Bounds from closed walks for the Hubbard model on a chain with four-rings and five sites per cell at n = 1

Spin-½ electrons move on an infinite one-dimensional lattice with sites A, B, C, D and E in each cell. Each cell's bonds, with the far end's cell offset in brackets, are of four types:
  α: A–B, A–C
  β: B–D, B–E, C–D, C–E
  γ: A–A(1)
  δ: B–C(1)
Coordination numbers are 4 for A, B and C, and 2 for D and E.

  H = −Σ_bonds t T_ij + Σ_sites U d_i,

with T_ij = Σ_σ (c†_iσ c_jσ + h.c.), n_i = n_i↑ + n_i↓ and d_i = n_i↑ n_i↓. Here t = 1 and U = 4. There is n = 1 electron per site, and e is the ground-state energy per site. What do closed walks prove about e and ⟨d⟩?

Bounds are rounded outwards (lower ones down, upper ones up). Gaps come from the printed bounds, as does the percentage after “at least”, which is rounded down.

The Langer–Mattis bound. The lattice is bipartite, so averaging over particle–hole conjugation makes every ⟨n_iσ⟩ = ½. Then b_iσ = (2n_i,−σ − 1)c_iσ has {b, b†} = 1 and ⟨{c, b†}⟩ = 0, so c and b obey Pauli's principle as two orbitals would. Since d = (c†b + b†c)/4 + n_σ/2, H is quadratic in them apart from U/4 per site, and a level ε of the hopping matrix gives the block [[ε, 0.5], [0.5, 0]] for each spin. Filling the negative levels gives
  e ≥ 1 − avg √(ε² + 1),
where avg is the mean over that matrix's spectrum. The Fermi sea in a staggered magnetic field ±Δ has ⟨d_i⟩ = ¼ − m_i², m_i being its staggered shift of ⟨n_i↑⟩. With |U|m² ≥ 2Δm − Δ²/|U|,
  e ≤ 1 + Δ²/4 − avg √(ε² + Δ²).

At wave number k the levels solve ε⁵ + (2 cos k)ε⁴ − 7ε³ − (4 cos k)ε² + (4 + 4 cos 2k)ε = 0. Let w count the walks of j steps to each site. Then Σw², averaged over the start, is M_2j = avg ε^2j.
  From A, by j:
    1: 1 on A(−1), B, C, A(1). Σw² = 4.
    2: 4 on A; 2 on B(−1), D, E, C(1); 1 on A(−2), C(−1), B(1), A(2). Σw² = 36.
    3: 10 on B, C; 8 on A(−1), A(1); 3 on D(−1), E(−1), D(1), E(1); 2 on B(−2), C(2); 1 on A(−3), C(−2), B(2), A(3). Σw² = 376.
    4: 36 on A; 24 on B(−1), C(1); 20 on D, E; 16 on C(−1), B(1); 12 on A(−2), A(2); 3 on D(−2), E(−2), D(2), E(2); 2 on B(−3), C(3); 1 on A(−4), C(−3), B(3), A(4). Σw² = 4096.
    5: 100 on B, C; 88 on A(−1), A(1); 40 on 4 sites; 34 on B(−2), C(2); 20 on C(−2), B(2); 16 on A(−3), A(3); 3 on 4 sites; 2 on B(−4), C(4); 1 on 4 sites. Σw² = 45560.
  From B (and likewise C), by j:
    1: 1 on A, D, E, C(1). Σw² = 4.
    2: 4 on B; 3 on C; 2 on A(1); 1 on A(−1), D(1), E(1). Σw² = 32.
    3: 10 on A; 8 on C(1); 7 on D, E; 4 on B(−1), B(1); 2 on A(2); 1 on A(−2), C(−1). Σw² = 300.
    4: 32 on B; 28 on C; 24 on A(1); 16 on A(−1); 12 on D(1), E(1); 6 on C(2); 5 on D(−1), E(−1); 2 on B(−2), B(2), A(3); 1 on A(−3), C(−2). Σw² = 3028.
    5: 100 on A; 80 on C(1); 60 on D, E; 54 on B(−1), B(1); 34 on A(2); 28 on C(−1); 20 on A(−2); 8 on D(2), E(2); 4 on C(3); 3 on D(−2), E(−2); 2 on B(−3), B(3), A(4); 1 on A(−4), C(−3). Σw² = 31948.
  From D (and likewise E), by j:
    1: 1 on B, C. Σw² = 2.
    2: 2 on A, D, E; 1 on B(−1), C(1). Σw² = 14.
    3: 7 on B, C; 3 on A(−1), A(1); 1 on D(−1), E(−1), D(1), E(1). Σw² = 120.
    4: 20 on A; 14 on D, E; 12 on B(−1), C(1); 5 on C(−1), B(1); 3 on A(−2), A(2). Σw² = 1148.
    5: 60 on B, C; 40 on A(−1), A(1); 17 on D(−1), E(−1), D(1), E(1); 8 on B(−2), C(2); 3 on A(−3), C(−2), B(2), A(3). Σw² = 11720.
    6: 200 on A; 134 on B(−1), C(1); 120 on D, E; 82 on C(−1), B(1); 54 on A(−2), A(2); 11 on D(−2), E(−2), D(2), E(2); 6 on B(−3), C(3); 3 on A(−4), C(−3), B(3), A(4). Σw² = 124584.
Carried on to j = 6, this gives M_2 = (4 + 2 × 4 + 2 × 2)/5 = 3.2, M_4 = (36 + 2 × 32 + 2 × 14)/5 = 25.6, M_6 = (376 + 2 × 300 + 2 × 120)/5 = 243.2, M_8 = (4096 + 2 × 3028 + 2 × 1148)/5 = 2489.6, M_10 = 26579.2 and M_12 = 291366.4.

In x = ε², the square root has negative even derivatives and positive odd ones. So Gauss's quadrature overestimates its mean, and Radau's, with an extra node at x = 0, underestimates it.
  One Gauss node, at M_2: e ≥ 1 − √(3.2 + 1) ≥ −1.0494.
  One Radau node, at M_4/M_2 = 8 with weight M_2²/M_4 = 0.4, and Δ = 1.6: 1 + 0.64 − (0.6) × 1.6 − (0.4)√(8 + 2.56) gives e ≤ −0.6198.
More nodes are zeros of the orthogonal polynomials P_(j+1) = εP_j − a_j P_(j−1), with a_j = 3.2, 4.8, 2.5, 11/3, 365/132, 48703/16060. Each sum is of weight × square root, and its bound is certified from unrounded values.
  Gauss, to M_6: 2x² − 21x + 16 = 0 at 0.82705 and 9.67295; 0.73175 × 1.35168 + 0.26825 × 3.26695 ≈ 1.86545, so e ≥ −0.8655.
  Radau, to M_8, Δ = 1.5: 6x² − 85x + 224 = 0 at 3.50000 and 10.66667; 0.47143 × 1.50000 + 0.34020 × 2.39792 + 0.18837 × 3.59398 ≈ 2.19992, so e ≤ −0.6374.
  Gauss, to M_10: 264x³ − 4470x² + 17521x − 5840 = 0 at 0.36692, 5.39983 and 11.16507; 0.60504 × 1.16915 + 0.24834 × 2.52979 + 0.14662 × 3.48785 ≈ 1.84702, so e ≥ −0.8471.
  Radau, to M_12, Δ = 1.5: 365x³ − 7287x² + 39905x − 49398 = 0 at 1.74575, 6.77349 and 11.44514; 0.39437 × 1.50000 + 0.29223 × 1.99894 + 0.19202 × 3.00391 + 0.12138 × 3.70069 ≈ 2.20171, so e ≤ −0.6392.
Walks of 16 steps give −0.8444 ≤ e ≤ −0.6394, and of 24 or 32 steps give −0.8436 ≤ e ≤ −0.6394, in <0.1 s. By Radau's rule the lower formula is at most −0.8435.

Anderson's bound instead spreads one cell of H − μN over equivalent terms of an operator h on the sites A0 B0 D0 E0 A1 C1, numbered from 1, and takes its lowest level over all particle numbers. Sites are named by position, so B1 is site B of cell 1. The best weights, at μ = 2, round to
  h = −1.56 T_12 − 0.44 T_56 − 4(T_23 + T_24)/2 − T_15 − T_26 + 2.34 d_1 + 1.66 d_5 + 8.12 d_2 − 0.12 d_6 + 8(d_3 + d_4)/2 − 1.17 n_1 − 0.83 n_5 − 4.06 n_2 + 0.06 n_6 − 4(n_3 + n_4)/2.
With 0, 1, 2, … electrons the lowest levels are about 0.00, −6.48, −10.80, −12.69, −14.09, −15.175, −15.175, −15.175, −14.09, −12.69, −10.80, −6.48, 0.00. The proved minimum gives e ≥ [−15.1753 + 2 × 5]/5 ≥ −1.0351. A separate certificate, not shown, has less rounded coefficients, and its own minimum over all particle numbers gives −1.0350.
Below, U varies, and the best bounds' gap is relative to |upper bound|.
U | Langer–Mattis | cluster | upper bound | gap
1 | −1.1778 | −1.5238 | −1.1143 | 5.7%
2 | −1.0424 | −1.3367 | −0.9174 | 14%
4 | −0.8436 | −1.0350 | −0.6394 | 32%
8 | −0.5966 | −0.6619 | −0.3732 | 60%
16 | −0.3608 | −0.3588 | −0.1963 | 83%
The cluster is better at U = 16. At large U the two formulas tend to −6.4/|U| and −3.2/|U|.

At U = 4, a matrix-product state of bond dimension 100 improves the upper bound to −0.6994, so at least 29% of the gap between the two 32-step bounds lies on the upper side. Thus −0.8436 ≤ e ≤ −0.6994. The lower bound comes from walks of 32 steps, by a separate certificate that is not shown. Since e is concave in U with slope ⟨d⟩, the chord to U = 16 gives ⟨d⟩ ≥ (−0.3588 + 0.6994)/12 ≥ 0.028, and that to U = 1 gives ⟨d⟩ ≤ (−0.6994 + 1.1778)/3 ≤ 0.160. Uncertified, the lower formula's slope is 0.083, and the best trial state has 0.101.